Do the charges −1, −0.95 and 3/2 bind at masses 1, 2/3 and ∞?

In the 3D continuum (ħ = 1), three particles with masses 1, 2/3 and ∞ and charges −1, −0.95 and 3/2 have
H = p₁²/2 + 3p₂²/4 + 0.95/r₁₂ − 3/(2r₁₃) − 1.425/r₂₃.
E is the bottom of the spectrum, with particle 3 fixed.

Final and intermediate bounds are rounded outwards (lower ones down, upper ones up), with their coefficients rounded in the safe direction. Percentages come from the printed numbers.

1. The threshold. The atom 13 has reduced mass 1 and energy −9/8 and the atom 23 has reduced mass 2/3 and energy −0.676875, so binding means E < −9/8. Far away, particle 2 feels −0.475/r, which guarantees some binding but not how much.

2. One exponential. Any state's mean energy bounds E from above. Put r₁₂ = x + y, r₁₃ = x + z, r₂₃ = y + z, with volume r₁₂r₁₃r₂₃ dx dy dz. For the weight exp(−αx − βy − γz), let Π = αβγ. In units of 1/Π³, the overlap (the integral of 1) is 2(α + β + γ)(αβ + αγ + βγ) − 4Π, and the integral of 1/r₁₂ is 2α²β² + (α + β + γ)Π. By parts, ψ = e^(−F) has ⟨p²⟩ = ⟨∇²F⟩/2. Between two exponentials with exponents a, b and a′, b′ at a particle, its p² gives (a + b)(a′ + b′) − (ab′ + a′b)(1 − cos θ), with θ the angle there, and the integral of 1 − cos θ₁ is 4α²(β + γ). Take ψ = exp(r₁₂/2 − 9r₁₃/2 − 2r₂₃).
ψ² has (α, β, γ) = (8, 3, 13), Π = 312 and overlap 2·24·167 − 4·312 = 6768. 1/r₁₂ gives 2·24² + 7488 = 8640, 1/r₁₃ gives 2·104² + 7488 = 29120 and 1/r₂₃ gives 2·39² + 7488 = 10530.
Then p₁² gives −(1/2)·8640 + (9/2)·29120 = 126720 and p₂² gives −(1/2)·8640 + 2·10530 = 16740. The kinetic energy is (1/2)·126720 + (3/4)·16740 = 75915 and the net attraction is −0.95·8640 + (3/2)·29120 + 1.425·10530 = 201909/4.
Multiplying the exponents by λ gives ⟨H⟩ ≤ 11.2168λ² − 7.45822λ. At λ ≈ 0.3325, E ≤ −7.45822²/(4·11.2168) ≤ −1.2397. That is 10.2% below −9/8.

3. Two exponentials. Take ψ = φ + 2χ/3, with φ = exp(r₁₂ − 4r₁₃ − 3r₂₃) and χ = exp(−4r₁₃ − r₂₃).
φ² has (α, β, γ) = (6, 4, 14), Π = 336 and overlap 2·24·164 − 4·336 = 6528. 1/r₁₂ gives 2·24² + 8064 = 9216, 1/r₁₃ gives 2·84² + 8064 = 22176 and 1/r₂₃ gives 2·56² + 8064 = 14336.
Then p₁² gives −9216 + 4·22176 = 79488 and p₂² gives −9216 + 3·14336 = 33792. The kinetic energy is (1/2)·79488 + (3/4)·33792 = 65088 and the net attraction is −0.95·9216 + (3/2)·22176 + 1.425·14336 = 44937.6.
φχ has (α, β, γ) = (7, 3, 12), Π = 252 and overlap 2·22·141 − 4·252 = 5196. 1/r₁₂ gives 2·21² + 5544 = 6426, 1/r₁₃ gives 2·84² + 5544 = 19656 and 1/r₂₃ gives 2·36² + 5544 = 8136. The three 1 − cos θ give 2940, 684 and 5760.
Then p₁² gives 12·5196 + 4·2940 = 74112 and p₂² gives 2·5196 + 684 = 11076. The kinetic energy is (1/2)·74112 + (3/4)·11076 = 45363 and the net attraction is −0.95·6426 + (3/2)·19656 + 1.425·8136 = 34973.1.
χ² has (α, β, γ) = (8, 2, 10), Π = 160 and overlap 2·20·116 − 4·160 = 4000. 1/r₁₂ gives 2·16² + 3200 = 3712, 1/r₁₃ gives 2·80² + 3200 = 16000 and 1/r₂₃ gives 2·20² + 3200 = 4000.
Then p₁² gives 4·16000 = 64000 and p₂² gives 4000. The kinetic energy is (1/2)·64000 + (3/4)·4000 = 35000 and the net attraction is −0.95·3712 + (3/2)·16000 + 1.425·4000 = 26173.6.
Relative to φ², the other two have the weights (4/3)·(4/3)³ = 256/81 and (4/9)·(21/10)³ = 4.116. The sums are about 39413.93 for the norm, 352517.5 for the kinetic energy and 263200.4 for the attraction.
Multiplying the exponents by λ gives ⟨H⟩ ≤ 8.94399λ² − 6.67785λ. At λ ≈ 0.3733, E ≤ −6.67785²/(4·8.94399) ≤ −1.2464.

4. Bazley's lower bound. Without 0.95/r₁₂ the ground state is exp(−3r₁₃/2 − 0.95r₂₃), at −9/8 − 0.676875 = −1.801875, and the next level is 0.50765625 higher. The bare ground state has ⟨r₁₂⟩ = 3/3 + 3/1.9 − (3·(3/2)² + 7·(3/2)·0.95 + 3·0.95²)/(2·2.45³) ≤ 1.919, so by Cauchy–Schwarz 0.95/r₁₂ is at least 0.95/1.919 times its projector. That lifts this one state and leaves the next level where it is.
E ≥ −1.801875 + min(0.95/1.919, 0.50765625) ≥ −1.3069.

Result: −1.3069 ≤ E ≤ −1.2464. The system is bound by at least 1.2464 − 9/8 = 0.1214, or about 10.8% of the atom's binding energy. A large basis gives −1.2493 (uncertified), so the proof finds about 98% of the binding.
Step 3's state has ⟨1/r₁₂⟩ ≤ 0.425, ⟨1/r₁₃⟩ ≈ 1.42 and ⟨1/r₂₃⟩ ≈ 0.535. So it stays below −9/8 while the coefficient of 1/r₁₂ is under 0.95 + 0.1214/0.425 ≥ 1.23.

Second case. Three particles with masses 1, 2/3 and ∞ and charges −1, −1.05 and 3/2 have
H = p₁²/2 + 3p₂²/4 + 1.05/r₁₂ − 3/(2r₁₃) − 1.575/r₂₃.

1. The threshold. The atom 13 has reduced mass 1 and energy −9/8 and the atom 23 has reduced mass 2/3 and energy −0.826875, so binding means E < −9/8. Far away, particle 2 feels −0.525/r, which guarantees some binding but not how much.

2. One exponential. Take ψ = exp(r₁₂/2 − 7r₁₃/2 − 2r₂₃).
ψ² has (α, β, γ) = (6, 3, 11), Π = 198 and overlap 2·20·117 − 4·198 = 3888. 1/r₁₂ gives 2·18² + 3960 = 4608, 1/r₁₃ gives 2·66² + 3960 = 12672 and 1/r₂₃ gives 2·33² + 3960 = 6138.
Then p₁² gives −(1/2)·4608 + (7/2)·12672 = 42048 and p₂² gives −(1/2)·4608 + 2·6138 = 9972. The kinetic energy is (1/2)·42048 + (3/4)·9972 = 28503 and the net attraction is −1.05·4608 + (3/2)·12672 + 1.575·6138 = 23836.95.
Multiplying the exponents by λ gives ⟨H⟩ ≤ 7.33102λ² − 6.13090λ. At λ ≈ 0.4181, E ≤ −6.13090²/(4·7.33102) ≤ −1.2818. That is 13.9% below −9/8.

3. Two exponentials. Take ψ = φ + χ, with φ = exp(−7r₁₃ − 2r₂₃) and χ = exp(2r₁₂ − 6r₁₃ − 6r₂₃).
φ² has (α, β, γ) = (14, 4, 18), Π = 1008 and overlap 2·36·380 − 4·1008 = 23328. 1/r₁₂ gives 2·56² + 36288 = 42560, 1/r₁₃ gives 2·252² + 36288 = 163296 and 1/r₂₃ gives 2·72² + 36288 = 46656.
Then p₁² gives 7·163296 = 1143072 and p₂² gives 2·46656 = 93312. The kinetic energy is (1/2)·1143072 + (3/4)·93312 = 641520 and the net attraction is −1.05·42560 + (3/2)·163296 + 1.575·46656 = 273739.2.
φχ has (α, β, γ) = (11, 6, 21), Π = 1386 and overlap 2·38·423 − 4·1386 = 26604. 1/r₁₂ gives 2·66² + 52668 = 61380, 1/r₁₃ gives 2·231² + 52668 = 159390 and 1/r₂₃ gives 2·126² + 52668 = 84420. The three 1 − cos θ give 13068, 4608 and 29988.
Then p₁² gives 28·26604 + 14·13068 = 927864 and p₂² gives 8·26604 + 4·4608 = 231264. The kinetic energy is (1/2)·927864 + (3/4)·231264 = 637380 and the net attraction is −1.05·61380 + (3/2)·159390 + 1.575·84420 = 615195/2.
χ² has (α, β, γ) = (8, 8, 24), Π = 1536 and overlap 2·40·448 − 4·1536 = 29696. 1/r₁₂ gives 2·64² + 61440 = 69632, 1/r₁₃ gives 2·192² + 61440 = 135168 and 1/r₂₃ gives 2·192² + 61440 = 135168.
Then p₁² gives −2·69632 + 6·135168 = 671744 and p₂² gives −2·69632 + 6·135168 = 671744. The kinetic energy is (1/2)·671744 + (3/4)·671744 = 839680 and the net attraction is −1.05·69632 + (3/2)·135168 + 1.575·135168 = 342528.
Relative to φ², the other two have the weights 2·(8/11)³ ≈ 0.7693464 and (21/32)³ ≈ 0.2826233. The sums are about 52188.5 for the norm, 1369200 for the kinetic energy and 607195 for the attraction.
Multiplying the exponents by λ gives ⟨H⟩ ≤ 26.2357λ² − 11.6346λ. At λ ≈ 0.2217, E ≤ −11.6346²/(4·26.2357) ≤ −1.2898.

4. Bazley's lower bound. Without 1.05/r₁₂ the ground state is exp(−3r₁₃/2 − 1.05r₂₃), at −9/8 − 0.826875 = −1.951875, and the next level is 0.62015625 higher. The bare ground state has ⟨r₁₂⟩ = 3/3 + 3/2.1 − (3·(3/2)² + 7·(3/2)·1.05 + 3·1.05²)/(2·2.55³) ≤ 1.793, so by Cauchy–Schwarz 1.05/r₁₂ is at least 1.05/1.793 times its projector.
E ≥ −1.951875 + min(1.05/1.793, 0.62015625) ≥ −1.3663.

Result: −1.3663 ≤ E ≤ −1.2898. The system is bound by at least 1.2898 − 9/8 = 0.1648, or about 14.6% of the atom's binding energy. A large basis gives −1.2942 (uncertified), so the proof finds about 97% of the binding.
Step 3's state has ⟨1/r₁₂⟩ ≤ 0.466, ⟨1/r₁₃⟩ ≈ 1.38 and ⟨1/r₂₃⟩ ≈ 0.636. So it stays below −9/8 while the coefficient of 1/r₁₂ is under 1.05 + 0.1648/0.466 ≥ 1.40.